Quantum Max Cut on a polyhedron of 12 triangles and 3 quadrilaterals

On 11 qubits, hᵢⱼ = (1 − SWAPᵢⱼ)/2 projects on a singlet. Bound the top eigenvalue λ of Σ hᵢⱼ over the 24 edges 1–2, 1–9, 1–10, 2–3, 2–4, 2–5, 2–9, 2–10, 3–4, 3–8, 3–9, 4–5, 4–7, 5–6, 5–10, 6–7, 6–10, 6–11, 7–8, 8–9, 8–11, 9–10, 9–11, 10–11.

Bounds are rounded outwards (lower ones down, upper ones up). Percentages come from the printed bounds, and the share of λ that the matching achieves is rounded down.

Any state's score bounds λ from below. A maximum cut, {1,3,5,7,10,11} | {2,4,6,8,9}, misses 1–10, 2–4, 2–9, 5–10, 8–9, 10–11, and scores 18/2 as a product state. Singlets on the matching 1–10, 2–5, 3–8, 4–7, 6–11 leave 1/4 on the other edges, and score 5 + 19/4 = 9.75.

From above, a star of d edges has Σh ≤ (d+1)/2, so the positive parts of 2⟨h⟩ − 1 form a fractional matching. Its dual, yᵢ + yⱼ ≥ 1 with y = 1/2 on every vertex, gives λ ≤ (24 + 5.5)/2 = 14.75.

Squares of Hermitian operators are nonnegative, and expand by h² = h and {hᵢⱼ, hᵢₖ} = (hᵢⱼ + hᵢₖ − hⱼₖ)/2. Images are under the 6 symmetries generated by (3 5)(6 8)(9 10) and (2 9)(4 8)(5 11).
  (3 − 2(h₁,₂ + h₁,₉ + h₁,₁₀))² = 9 − 4(h₁,₂ + h₁,₉ + h₁,₁₀) − 2(h₂,₉ + h₂,₁₀ + h₉,₁₀), weight 28
  (4 − 2(h₁,₂ + h₂,₉ + h₂,₁₀) − (h₂,₃ + h₂,₅))² = 16 − 6(h₁,₂ + h₂,₉ + h₂,₁₀) − 3.5(h₂,₃ + h₂,₅) − (h₁,₃ + h₁,₅ + h₃,₉ + h₃,₁₀ + h₅,₉ + h₅,₁₀) − 2(h₁,₉ + h₁,₁₀ + h₉,₁₀) − 0.5h₃,₅, weight 9, 3 images
  (9 − 4(h₂,₃ + h₃,₄ + h₃,₈ + h₃,₉))² = 81 − 32(h₂,₃ + h₃,₄ + h₃,₈ + h₃,₉) − 8(h₂,₄ + h₂,₈ + h₂,₉ + h₄,₈ + h₄,₉ + h₈,₉), weight 3, 3 images
  (6 − 3(h₂,₄ + h₃,₄ + h₄,₅) − 2h₄,₇)² = 36 − 15(h₂,₄ + h₃,₄ + h₄,₅) − 11h₄,₇ − 4.5(h₂,₃ + h₂,₅ + h₃,₅) − 3(h₂,₇ + h₃,₇ + h₅,₇), weight 4, 3 images
  (2 − (h₄,₇ + h₆,₇ + h₇,₈))² = 4 − 2(h₄,₇ + h₆,₇ + h₇,₈) − 0.5(h₄,₆ + h₄,₈ + h₆,₈), weight 80
  (3 − 2(h₂,₃ + h₂,₄ + h₃,₄))² = 9 − 6(h₂,₃ + h₂,₄ + h₃,₄), weight 8, 6 images
The weighted sum is ≥ 0, with constant 28×9 + 3×9×16 + 3×3×81 + 3×4×36 + 80×4 + 6×8×9 = 2597. Dropping non-edges, each coefficient of −h should reach 204:
  1–2, 1–9, 1–10: 28×4 + 9×6 + 2×9×2 = 202, short by 2 each
  2–3, 2–5, 3–9, 5–10, 9–11, 10–11: 9×3.5 + 9×1 + 3×32 + 4×4.5 + 8×6 = 202.5, short by 1.5 each
  2–4, 6–10, 8–9: 2×3×8 + 4×15 + 2×8×6 = 204
  2–9, 2–10, 9–10: 28×2 + 2×9×6 + 9×2 + 3×8 = 206
  3–4, 3–8, 4–5, 5–6, 6–11, 8–11: 3×32 + 4×15 + 8×6 = 204
  4–7, 6–7, 7–8: 4×11 + 80×2 = 204
Since h ≤ 1, λ ≤ (2597 + 15)/204 < 12.8040.

Diagonalization certifies 11.5186 ≤ λ ≤ 11.5187. Measured from the lower end, the stars are 28% off and these squares 11%. At level k of a hierarchy, a semidefinite program finds the best sum of squares of degree-k polynomials in Paulis or swaps:
  Pauli level 1 (16 moments): λ ≤ 15.7508, 37% off
  swap level 1 (208 moments): λ ≤ 12.0199, 4.4% off
  Pauli level 2 (208 moments, 0.2 s): λ ≤ 11.8906, 3.2% off
  swap level 1 plus products of two edges (1260 moments, 5 s): λ ≤ 11.5298, 0.097% off

Uncertified ⟨h⟩ at swap level 1 (in brackets, one of several top eigenstates, symmetrized), for one edge of each symmetry class: 0.57 (0.44) on 1–2, 0.51 (0.38) on 2–3, 0.26 (0.29) on 2–4, 0.31 (0.47) on 2–9, 0.60 (0.62) on 3–4, 0.65 (0.63) on 4–7. The relaxation puts 17.857 on the 55 pairs within {1…11}, where a total spin ≥ 1/2 allows (11 − 1)(11 + 3)/8 = 17.5. That constraint alone gives 11.8531, closing 33% of the gap.

Total spin 11/2 scores 0. For each lower total spin S, the top eigenvalue, and its bound from swap level 1 with ⟨hS²⟩ = S(S+1)⟨h⟩ imposed:
  S = 9/2, irrep [10,1], dimension 11 − 1 = 10: x/2 ≈ 3.725, where x² − 10x + 19 = 0; bound 3.829
  S = 7/2, irrep [9,2], dimension 55 − 11 = 44: 6.687; bound 6.938
  S = 5/2, irrep [8,3], dimension 165 − 55 = 110: 8.946; bound 9.290
  S = 3/2, irrep [7,4], dimension 330 − 165 = 165: 10.585; bound 10.929
  S = 1/2, irrep [6,5], dimension 462 − 330 = 132: 11.519; bound 11.853
Only S = 1/2 has a bound reaching λ.

By the printed squares alone, the matching achieves 9.75/12.8040 ≥ 76.1% of λ.